Bounds without integrals for a linear rotor in an axial field

A linear rotor has H = L² + V with V = −16 cos θ − cos²θ, in units of its rotational constant. E₀ is its lowest energy with L_z = 2. Enclose E₀ between the extremes of local energies.

Bounds are rounded outwards (lower ones down, upper ones up). Gaps and percentages come from the rounded numbers as printed.

Writing ψ = f(θ) sin²θ e^(2iϕ) turns H into −∇² + V on f, where ∇²f = f″ + 5f′ cot θ, with weight sin⁵θ, and V gains the constant 6. With c = cos θ ∈ [−1, 1] and the constant 6 included, V = −c² − 16c + 6.

The positive function φ = exp(−∫W dθ) has the local energy U = Hφ/φ = V + div W − W², where div W = W′ + 5W cot θ. Barta's inequality gives E₀ ≥ inf U. If φ has finite energy, its energy is an average of U, so E₀ ≤ sup U too.

With W = (bc + a) sin θ, U = b²c⁴ + 2abc³ + (a² − b² + 7b − 1)c² + (−2ab + 6a − 16)c − a² − b + 6, and inf U is largest near a = 2.27 and b = −0.284. For W = (227/100 − 11c/40) sin θ,
  div W = −77c²/40 + 681c/50 + 11/40 and W² = −121c⁴/1600 + 2497c³/2000 − 203091c²/40000 − 2497c/2000 + 51529/10000
  U = 121c⁴/1600 − 2497c³/2000 + 86091c²/40000 − 2263c/2000 + 11221/10000
  U − 187/200 = (c − 2/5)²[(1 − c)(8899/8000 − 121c/1600) + 6611/140000] + (169/5600)(c − 74/325)² ≥ 0
so E₀ ≥ 187/200 = 0.935.

The same form can make sup U small instead. For W = (21/8 − 11c/16) sin θ,
  div W = −77c²/16 + 63c/4 + 11/16 and W² = −121c⁴/256 + 231c³/64 − 1643c²/256 − 231c/64 + 441/64
  U = 121c⁴/256 − 231c³/64 + 155c²/256 + 215c/64 − 13/64
  110/81 − U = (c − 2/3)²[(c + 1)(2651/768 − 121c/256) + 35/576] + 37c²/576 ≥ 0
so E₀ ≤ 110/81 < 1.359. Here φ is smooth and bounded.

So 0.935 ≤ E₀ ≤ 1.359, a gap of 2.4% of the height above the bottom of the well (18.0). Numerically (uncertified) E₀ ≈ 0.9886. On the same scale the lower bound misses it by 0.30%, and the upper by 2.1%.